Ising network of five spins with a uniform cavity mode

With Pauli matrices X, Y, Z, and no cut-off on the quanta, whose energy is the unit,
H = h + a†a + gV(a + a†), g = 0.4,
h = 0.25(Z₁ + Z₂ + Z₃ + Z₄ + Z₅) − 0.5(Z₁Z₂ + Z₁Z₄ + Z₂Z₃ + Z₂Z₅ + Z₃Z₄ + Z₄Z₅),
V = X₁ + X₂ + X₃ + X₄ + X₅.
Enclose the lowest energy E.

Bounds, which may include a small safety margin, are rounded outwards (lower ones down, upper ones up). Gaps come from the printed numbers.

h has the lowest level −4.250. With |A|² = A†A, dropping |a + gV|² leaves h − 0.16V² ≥ −5.468, where
V² = 5 + 2(X₁X₂ + X₁X₃ + X₁X₄ + X₁X₅ + X₂X₃ + X₂X₄ + X₂X₅ + X₃X₄ + X₃X₅ + X₄X₅).
The bound ignores the commutators
C = [h, V] = 0.5i(Y₁ + Y₂ + Y₃ + Y₄ + Y₅) − i(Y₁Z₂ + Z₁Y₂ + Y₁Z₄ + Z₁Y₄ + Y₂Z₃ + Z₂Y₃ + Y₂Z₅ + Z₂Y₅ + Y₃Z₄ + Z₃Y₄ + Y₄Z₅ + Z₄Y₅),
D = [V, C] = −Z₁ − Z₂ − Z₃ − Z₄ − Z₅ − 4(Y₁Y₂ − Z₁Z₂ + Y₁Y₄ − Z₁Z₄ + Y₂Y₃ − Z₂Z₃ + Y₂Y₅ − Z₂Z₅ + Y₃Y₄ − Z₃Z₄ + Y₄Y₅ − Z₄Z₅),
C†C = 13.25 − 2(Z₁ + Z₃ + Z₅) − 3(Z₂ + Z₄) + 2(X₁X₂ + X₁X₄ + X₂X₃ + X₂X₅ + X₃X₄ + X₄X₅) + 0.5(Y₁Y₂ + Y₁Y₄ + Y₂Y₃ + Y₂Y₅ + Y₃Y₄ + Y₄Y₅) + 4.5(Y₁Y₃ + Y₁Y₅ + Y₃Y₅) + 4(Z₁Z₃ + Z₁Z₅ + Z₃Z₅) + 6.5Y₂Y₄ + 6Z₂Z₄ − Y₁Y₂Z₃ − Z₁Y₂Y₃ − Y₁Y₂Z₄ − Y₁Z₂Y₄ − Y₁Y₂Z₅ − Z₁Y₂Y₅ − Y₁Z₃Y₄ − Z₁Y₃Y₄ − Y₁Y₄Z₅ − Z₁Y₄Y₅ − Y₂Y₃Z₄ − Z₂Y₃Y₄ − Y₂Y₃Z₅ − Y₂Z₃Y₅ − Y₂Z₄Y₅ − Z₂Y₄Y₅ − Y₃Y₄Z₅ − Z₃Y₄Y₅ − 2(Y₁Z₂Y₃ + Z₁Y₂Y₄ + Y₁Z₂Y₅ + Y₁Y₃Z₄ + Y₁Z₄Y₅ + Y₂Z₃Y₄ + Z₂Y₃Y₅ + Y₂Y₄Z₅ + Y₃Z₄Y₅) + 2(Y₁Y₂Z₃Z₄ + Y₁Z₂Z₃Y₄ + Z₁Y₂Y₃Z₄ + Z₁Z₂Y₃Y₄ + Y₁Y₂Z₄Z₅ + Y₁Z₂Y₄Z₅ + Z₁Y₂Z₄Y₅ + Z₁Z₂Y₄Y₅ + Y₂Y₃Z₄Z₅ + Y₂Z₃Z₄Y₅ + Z₂Y₃Y₄Z₅ + Z₂Z₃Y₄Y₅) + 4(Y₁Z₂Y₃Z₄ + Z₁Y₂Z₃Y₄ + Y₁Z₂Z₄Y₅ + Z₁Y₂Y₄Z₅ + Y₂Z₃Y₄Z₅ + Z₂Y₃Z₄Y₅).

Eigenstates have ⟨[H, Va]⟩ = ⟨(C − V)a − gV²⟩ = 0. Adding cg times this and its adjoint turns the square into |a + g(1 − c)V − gcC|², and leaves h − g²[(1 + c²)V² − c(1 − c)D + c²C†C]. Its lowest level, a lower bound on E for any c, is at least −5.118 at c = 0.1, −5.022 at 0.15, −4.980 at 0.2, −4.990 at 0.25 and −5.291 at 0.3 (near the best of eleven values tried, 9 ms in all). For c = 0.2 the operator is
h − 0.1664V² + 0.0256D − 0.0064C†C.

The adiabatic bound works with the coordinate q = (a + a†)/2 instead. The zero-point energy of an oscillator of frequency κ gives a†a ≥ (1 − κ²)q² − (1 − κ)/2, and what is left can be minimized at each q. The lowest level of h + 0.8qV is concave in q, so it lies above its chords, and its slope is at most 4 in size. At q = 0, ±0.4, …, ±2.4 it is at least −4.251, −4.432, −4.976, −5.88, −7.092, −8.488, −9.974. With κ = 0.1 the worst piece is −1.508 − 3.49q + 0.99q² − 0.45, at q ≈ 1.763, so E ≥ −5.034. A finer and wider grid gives −5.019 at κ = 0.1, and a coherent state at q = 1.7 gives E ≤ −4.537.

Ritz gives −4.462 with 1 quantum, −4.546 with 2, −4.644 with 4, −4.7235 with 8 and −4.7310529 with 16. From below, E ≥ x if every 32×32 pivot Fₙ = h + n − x − (n + 1)g²VFₙ₊₁⁻¹V is positive, where a completed square shows Fₙ ≥ n/2 for large n. With that and Ritz at 28 quanta, E is in [−4.7310536, −4.7310535] (70 ms). Relative to the shift from h's level (≈ 0.481) the gaps are 153% (square), 52% (commutator) and 60% (adiabatic).

uncertified means | h | V² | D | C†C
lowest level at c = 0 | −3.52 | 12.16 | 28.77 | 22.48
at c = 0.2 | −3.07 | 14.69 | 25.75 | 18.76
Ritz state, with ⟨a†a⟩ ≈ 1.5 | −2.74 | 14.14 | 20.49 | 34.99

As g varies, with the lower bounds on the left:
g | square | commutator (c) | adiabatic (κ) | E | coherent state
0.1 | −4.301 | −4.274 (0.2) | −4.271 (0.96) | [−4.264, −4.263] | −4.249
0.2 | −4.467 | −4.350 (0.2) | −4.341 (0.82) | [−4.308, −4.307] | −4.249
0.3 | −4.798 | −4.510 (0.2) | −4.451 (0.6) | [−4.402, −4.401] | −4.249
0.4 | −5.468 | −4.980 (0.2) | −5.019 (0.1) | [−4.732, −4.731] | −4.537
0.6 | −9.359 | −9.249 (0.05) | −9.667 (0.05) | [−9.177, −9.176] | −9.168
0.8 | −16.159 | −16.118 (0.03) | −16.589 (0) | [−16.091, −16.090] | −16.088